The monomer–dimer gas on the edge-decorated diamond lattice with two types of bond

The infinite edge-decorated diamond lattice has sites A to F in each cell (r₁,r₂,r₃). With a bare letter meaning cell 0, the bonds of type 1 are the translates of A–B, B–C, B–D and B–E(−1,0,0); those of type 2 are the translates of A–F(0,0,−1), C–F(0,−1,0), D–F and E–F. Dimers cover bonds, no two sharing a site, with activity 2z on type 1 and z on type 2, where z = 1. Bound the pressure p = lim (ln Z)/N per site.

Bounds are rounded outwards (lower ones down, upper ones up), and the gaps between them come from the printed numbers.

By Heilmann–Lieb the matching polynomial's roots are real, with squares x ≤ 4×6 = 24, as a path continues along bonds of total weight at most 6. So p is the mean of g(x) = ½ ln(1 + x), whose derivatives alternate in sign. By Godsil, ⟨xᵏ⟩ counts closed walks of length 2k on the tree of self-avoiding paths, each outward step weighted by its activity over z.

From A, C, D or E, the paths of 1, 2, … steps weigh 3, 15, 18, 72, 108, and the closed walks of 2, 4, … steps 3, 3² + 2×6 + 3 = 24, 3³ + 2×3×15 + 2×6² + 3² + 18 = 216, then 2040 and 19728.
From B, the paths of 1, 2, … steps weigh 8, 8, 24, 48, 288, and the closed walks of 2, 4, … steps 8, 8² + 4×2×1 = 72, 8³ + 2×8×8 + 4×2×1² + 24 = 672, then 6384 and 61440.
From F, the paths of 1, 2, … steps weigh 4, 8, 48, 48, 144, and the closed walks of 2, 4, … steps 4, 4² + 4×2 = 24, 4³ + 2×4×8 + 4×2² + 48 = 192, then 1776 and 17472.
With four rings of 12 bonds per cell, of total weight 256, the mean first departs from that on the tree of all non-reversing paths at k = 12: 279935943680 − 24×256/6 = 279935942656.

For k = 0, 1, …, the moments mₖ = ⟨xᵏ⟩ begin 1, 4, 32, 288, 2720, 26304, 258176, 2562816. The means of (24 − x)xᵏ begin 20, 64, 480, 4192, 38976, 373120.

A Gauss, Radau or Lobatto rule replaces the spectrum by a few weighted nodes with the same moments up to order K, fixing none, one or both ends of x's range as nodes. The others are the roots of a polynomial that is orthogonal under the weight which vanishes at those ends. The rule integrates a Hermite interpolant of g, whose remainder has one sign, so rules with a node at 0 give lower bounds and the others upper bounds.
K = 1: Lobatto gives (5/6) g(0) + (1/6) g(24), so p ≥ 0.268.
   Gauss gives g(4), so p ≤ 0.805.
K = 2: Radau gives (1/2) g(0) + (1/2) g(8), so p ≥ 0.549.
   Radau gives (25/26) g(16/5) + (1/26) g(24) ≈ 0.690 + 0.062, so p ≤ 0.752.
K = 3: Lobatto gives (43/90) g(0) + (256/495) g(15/2) + (1/198) g(24) ≈ 0 + 0.553 + 0.008, so p ≥ 0.561.
   Gauss, from the roots of x² − 10x + 8, gives 0.6213 g(5 − √17) + 0.3787 g(5 + √17) ≈ 0.196 + 0.438, so p ≤ 0.634.
K = 4: Radau, from the roots of x² − 13x + 32, gives (3/8) g(0) + 0.3223 g((13 − √41)/2) + 0.3027 g((13 + √41)/2) ≈ 0 + 0.2350 + 0.3588, so p ≥ 0.593.
   Radau, from the roots of 43x² − 415x + 296, gives 0.6034 g(0.7756) + 0.3958 g(8.876) + (3/3776) g(24) ≈ 0.1732 + 0.4532 + 0.0013, so p ≤ 0.628.
K = 5: Lobatto, from the roots of 37x² − 471x + 1109, gives 0.3680 g(0) + 0.3196 g(3.119) + 0.3123 g(9.611) + (5/66702) g(24) ≈ 0 + 0.226 + 0.369 + 0.0001, so p ≥ 0.595.
   Gauss, from the roots of 3x³ − 44x² + 146x − 40, gives 0.4707 g(0.3007) + 0.25417 g(4.4908) + 0.2751 g(9.875) ≈ 0.0619 + 0.2164 + 0.3283, so p ≤ 0.607.
K = 6: Radau, from the roots of 5x³ − 102x² + 616x − 984, gives (43/123) g(0) + 0.286551 g(2.517) + 0.172383 g(7.614) + 0.191473 g(10.269) ≈ 0 + 0.18018 + 0.18560 + 0.23188, so p ≥ 0.5976.
   Radau, from the roots of 2449x³ − 34686x² + 107288x − 24168, gives 0.4512 g(0.2442) + 0.2620 g(4.127) + 0.2868 g(9.793) + 2.094×10⁻⁵ g(24) ≈ 0.0493 + 0.2141 + 0.3411 + 3×10⁻⁵, so p ≤ 0.6046.

Gaps are relative to the last row's midpoint, p ≈ 0.599, and some odd K are skipped.
K | p ≥ | p ≤ | gap/p
6 | 0.5976 | 0.6046 | 1.2%
7 | 0.5978 | 0.5997 | 0.32%
8 | 0.5984 | 0.5995 | 0.18%
10 | 0.59852 | 0.59873 | 0.035%
12 | 0.598547 | 0.598575 | 0.0047%
13 | 0.5985477 | 0.5985563 | 0.0014%
These rules and 13 exact moments took 0.4 s. The Mayer series begins 2 − 8 + 48 − 340 ≈ −298.0, with growing terms. At K = 8, knowing only x ≤ 48 gives p ≤ 0.5996, and having no ceiling p ≤ 0.5997, which multiply the gap by 1.1 and 1.2.

The covered share of the sites is ρ = ⟨zx/(1 + zx)⟩. Its derivatives in x alternate too, and the rules without the top node are Padé approximants. These are the first few.
ρ ≤ 4z/(1 + 4z) = 0.8000
ρ ≥ 4z/(1 + 8z) ≥ 0.4444
ρ ≤ (4z + 8z²)/(1 + 10z + 8z²) ≤ 0.6316
ρ ≥ (4z + 20z²)/(1 + 13z + 32z²) ≥ 0.5217
ρ ≤ (12z + 80z² + 40z³)/(3 + 44z + 146z² + 40z³) ≤ 0.5666
K = 13 gives 0.535176 ≤ ρ ≤ 0.535242. The Bethe approximation, which ignores rings, gives p ≈ 0.5985496, and that is not excluded by the bounds.